Bazley's projection for a perturbed oscillator in four dimensions

(a) A particle in four dimensions has H = −∇² + V with V = V₀ + P, V₀ = r²/4 and P = 6/r⁴ (ħ²/2m = 1). E₀ is its lowest energy with angular momentum ℓ = 2. Bound E₀ from below using only matrix elements of 1/P.
(b) As in (a), with P = 12/r⁴.

Bounds are rounded outwards (lower ones down, upper ones up). Gaps and percentages come from the rounded numbers as printed.

(a) Writing ψ = r²Yf(r), with Y a spherical harmonic, makes f a radial function in 8 dimensions, with ∇²f = f″ + 7f′/r and weight r⁷.

With V₀ alone the levels are eₙ = (1/2)(4n + 8), so E₀ ≥ 4. As P > 0, Cauchy–Schwarz gives P ≥ Σ|φᵢ⟩(M⁻¹)ᵢⱼ⟨φⱼ| over the first few eigenfunctions, with Mᵢⱼ = (φᵢ, φⱼ/P). This leaves all other levels unmoved. Here 1/P = r⁴/6. In units of ‖φ₀‖², integrals are averages over e^(−r²/2), with ⟨rⁿ⁺²⟩/⟨rⁿ⟩ = n + 8.

Start with φ₀ = e^(−r²/4):
  M₀₀ = ⟨r⁴/6⟩ = 40/3
The lowest level moves to 4 + 3/40 = 163/40, which is under e₁ = 6 and so bounds E₀.

Add φ₁ = (1 − r²/8)e^(−r²/4), of energy 6 and squared norm 1/4:
  M₀₁ = ⟨r⁴/6 − r⁶/48⟩ = 40/3 − 20 = −20/3
  M₁₁ = ⟨r⁴/6 − r⁶/24 + r⁸/384⟩ = 40/3 − 40 + 35 = 25/3
On this span the operator is diag(e) + M⁻¹diag(‖φ‖²) = [[33/8, 1/40], [1/10, 121/20]]. Its characteristic equation 800E² − 8140E + 19963 = 0 has no root below 4.123, which is under e₂ = 8 and so bounds E₀.

Add φ₂ = (1 − r²/4 + r⁴/80)e^(−r²/4), of energy 8 and squared norm 1/10:
  M₀₂ = ⟨r⁴/6 − r⁶/24 + r⁸/480⟩ = 40/3 − 40 + 28 = 4/3
  M₁₂ = ⟨r⁴/6 − r⁶/16 + 7r⁸/960 − r¹⁰/3840⟩ = 40/3 − 60 + 98 − 56 = −14/3
  M₂₂ = ⟨r⁴/6 − r⁶/12 + 7r⁸/480 − r¹⁰/960 + r¹²/38400⟩ = 40/3 − 80 + 196 − 224 + 504/5 = 92/15
On this span the operator is diag(e) + M⁻¹diag(‖φ‖²) = [[291/70, 13/280, 3/280], [13/70, 171/28, 1/35], [3/28, 1/14, 225/28]]. Its characteristic equation 22400E³ − 409920E² + 2416004E − 4567995 = 0 has no root below 4.152, which is under e₃ = 10 and so bounds E₀.

Upper bound. Take f = r²φ with φ = e^(−r²/3). Averaging over the normalized φ², ⟨rⁿ⁺²⟩/⟨rⁿ⟩ = 3(n + 8)/4, so ⟨r²⟩ = 6, ⟨r⁴⟩ = 45 and ⟨r⁶⟩ = 405. Then
  norm = ⟨r⁴⟩ = 45
  kinetic = ⟨4r⁶/9 − 8r⁴/3 + 4r²⟩ = 180 − 120 + 24 = 84
  potential = ⟨r⁶/4 + 6⟩ = 405/4 + 6 = 429/4
and E₀ ≤ (84 + 429/4)/45 = 17/4 = 4.25.

So 4.152 ≤ E₀ ≤ 4.250, a gap of 48% of the shift that P causes (0.203). Numerically (uncertified) E₀ ≈ 4.2029. On the same scale the lower bounds 4.000, 4.075, 4.123 and 4.152 miss it by 100%, 63%, 39% and 25%, and the upper by 23%.

(b) With V₀ alone the levels are eₙ = (1/2)(4n + 8), so E₀ ≥ 4. Here 1/P = r⁴/12.

Start with φ₀ = e^(−r²/4):
  M₀₀ = ⟨r⁴/12⟩ = 20/3
The lowest level moves to 4 + 3/20 = 83/20, which is under e₁ = 6 and so bounds E₀.

Add φ₁ = (1 − r²/8)e^(−r²/4), of energy 6 and squared norm 1/4:
  M₀₁ = ⟨r⁴/12 − r⁶/96⟩ = 20/3 − 10 = −10/3
  M₁₁ = ⟨r⁴/12 − r⁶/48 + r⁸/768⟩ = 20/3 − 20 + 35/2 = 25/6
On this span the operator is diag(e) + M⁻¹diag(‖φ‖²) = [[17/4, 1/20], [1/5, 61/10]]. Its characteristic equation 200E² − 2070E + 5183 = 0 has no root below 4.24, which is under e₂ = 8 and so bounds E₀.

Add φ₂ = (1 − r²/4 + r⁴/80)e^(−r²/4), of energy 8 and squared norm 1/10:
  M₀₂ = ⟨r⁴/12 − r⁶/48 + r⁸/960⟩ = 20/3 − 20 + 14 = 2/3
  M₁₂ = ⟨r⁴/12 − r⁶/32 + 7r⁸/1920 − r¹⁰/7680⟩ = 20/3 − 30 + 49 − 28 = −7/3
  M₂₂ = ⟨r⁴/12 − r⁶/24 + 7r⁸/960 − r¹⁰/1920 + r¹²/76800⟩ = 20/3 − 40 + 98 − 112 + 252/5 = 46/15
On this span the operator is diag(e) + M⁻¹diag(‖φ‖²) = [[151/35, 13/140, 3/140], [13/35, 87/14, 2/35], [3/14, 1/7, 113/14]]. Its characteristic equation 2800E³ − 52080E² + 312882E − 604959 = 0 has no root below 4.295, which is under e₃ = 10 and so bounds E₀.

Upper bound. Take f = r²φ with φ = e^(−r²/3). Averaging over the normalized φ², ⟨rⁿ⁺²⟩/⟨rⁿ⟩ = 3(n + 8)/4, so ⟨r²⟩ = 6, ⟨r⁴⟩ = 45 and ⟨r⁶⟩ = 405. Then
  norm = ⟨r⁴⟩ = 45
  kinetic = ⟨4r⁶/9 − 8r⁴/3 + 4r²⟩ = 180 − 120 + 24 = 84
  potential = ⟨r⁶/4 + 12⟩ = 405/4 + 12 = 453/4
and E₀ ≤ (84 + 453/4)/45 = 263/60 < 4.384.

So 4.295 ≤ E₀ ≤ 4.384, a gap of 25% of the shift that P causes (0.359). Numerically (uncertified) E₀ ≈ 4.3586. On the same scale the lower bounds 4.000, 4.150, 4.240 and 4.295 miss it by 100%, 58%, 33% and 18%, and the upper by 7.1%.